43 + 7 unequal charges on the sphere S⁵ with the Riesz repulsion 1/r²

50 classical particles lie on the unit sphere in ℝ⁶: 43 of kind A with charge q = 1 and 7 of kind B with charge q = 4. A pair at chord distance r has the energy qq′ times 1/r². Enclose the lowest total energy E₀.

Bounds are rounded outwards (lower ones down, upper ones up). Unless stated otherwise, gaps come from the printed bounds, and shares of the gap are rounded so that they add up.

With t = x·y = 1 − r²/2, two unit charges have f(t) = 1/(2 − 2t). The zonal polynomials of S⁵ are P₁ = t, P₂ = (6t² − 1)/5, P₃ = (8t³ − 3t)/5, P₄ = (80t⁴ − 48t² + 3)/35, … By the addition theorem, Σ_ij z_i z_j P_k(t_ij) ≥ 0 for any weights z.

First take z = q. Then any h = Σ c_k P_k ≤ f with c₁, c₂, … ≥ 0 gives E₀ ≥ [5041c₀ − 155h(1)]/2, as Σq = 71 and Σq² = 155. That is the Delsarte–Yudin problem for M = 5041/155 ≈ 32.523 equal particles. If their low multipoles vanished, a particle's partners would have Σ t^j = M⟨t^j⟩ − 1, with the uniform average ⟨t^j⟩, that is −1, 4.4204, −1, 1.0327, −1, … The best h of degree m touches f at the nodes t of their Gauss or Radau rule, with weights w, and proves 77.5 Σ w f. The table uses the unrounded t and w.
m | t (w) | f(t) | lower bound
1 | −0.032 (31.52) | 0.4846 | 1183
2 | −1 (4.08), 0.112 (27.45) | 0.2500, 0.5631 | 1276.7
3 | −0.477 (13.01), 0.281 (18.52) | 0.3385, 0.6954 | 1339.1
4 | −1 (0.48), −0.416 (13.75), 0.301 (17.3) | 0.2500, 0.3531, 0.7148 | 1343.6

A single h touches f at the same t for all pairs, whatever their charges. Instead give pairs of the kinds a and b their own h_ab = c_ab + Σ G_k[a, b] P_k ≤ f. If the matrices G_k are positive semidefinite, each multipole term T_k = ½ Σ_ij q_i q_j G_k[a_i, a_j] P_k(t_ij) is nonnegative, and E is a constant plus Σ_pairs qq′(f − h_ab) + Σ T_k. A certificate of degree 4, checked in interval arithmetic, is
h_AA = 0.61549 + 0.7753 P₁ + 0.7182 P₂ + 0.5246 P₃ + 0.2162 P₄
h_AB = 0.60023 + 0.6881 P₁ + 0.5491 P₂ + 0.3006 P₃ + 0.0688 P₄
h_BB = 0.58175 + 0.6112 P₁ + 0.4199 P₂ + 0.1723 P₃ + 0.0219 P₄
The G_k pass an exact positivity test, with determinants 0.00038, 6.1×10⁻⁵, 2.8×10⁻⁵, 1.3×10⁻⁶. The constant is qq′c_ab for each pair, less ½q² Σ_k G_k[a, a] for each particle:
E₀ ≥ 903 × 0.61549 + 1204 × 0.60023 + 336 × 0.58175 − 21.5 × 2.2343 − 56 × 1.2253 = 1357.27814.

Semidefinite programs give the best certificates. The middle columns are the dual optimum's nearest shell with at least 0.05 partners, as t (partners), and are uncertified.
degree | A around A | A around B | B around B | lower bound | seconds
1 | 0.002 (42) | −0.041 (43) | −0.086 (6) | 1184 | 0.05
2 | 0.167 (35.12) | 0.095 (39.27) | 0.016 (4.92) | 1279.1 | 0.07
4 | 0.454 (16.88) | 0.253 (28.11) | 0.071 (3.94) | 1357.46 | 0.1
5 | 0.47 (16.52) | 0.287 (21.06) | 0.085 (5.74) | 1361.68 | 0.2
6 | 0.469 (16.76) | 0.288 (20.5) | 0.099 (5.69) | 1361.88 | 0.3
10 | 0.47 (16.63) | 0.287 (20.49) | 0.099 (5.72) | 1361.92 | 0.4
18 | 0.47 (16.63) | 0.287 (20.49) | 0.099 (5.72) | 1361.92 | 0.6

The best of 800 numerical descents has its nearest pairs in these ranges (up to four in a row).
pairs | t (partners) | energy of all such pairs
A around A | 0.62 to −0.81 (41.67), −0.87 (0.28), −1 (0.05) | 544.06
A around B | 0.37 to 0.19 (21.14), 0.1 to 0.06 (1.29), −0.01 to −0.08 (2.57), −0.17 to −0.53 (16.14) | 657.35
B around B | 0.14 to 0.08 (4.29), −0.49 (0.29), −0.61 to −0.65 (1.43) | 163.58
So 1361.92 ≤ E₀ ≤ 1364.99. Relative to the correlation energy (the 263.7 saved over random positions), the gap is 8.1% with a single h of degree 4, and with matrices 69% at degree 1, 33% at 2, 2.9% at 4, 1.3% at 5, 1.2% at 6, 1.2% at 10 and 1.2% at 18.

From unrounded values, the last gap comes from f − h on AB pairs (28%), f − h on AA pairs (24%), T₆ (16%), T₅ (13%) and other terms, each no larger (19% in all). In the degree-18 certificate, the top eigenvectors of G₁, G₂, …, times the charges, weight a B 3.47, 2.86, 1.99, 0.87, −0.45, −2.47 times as much as an A, against the charge ratio 4.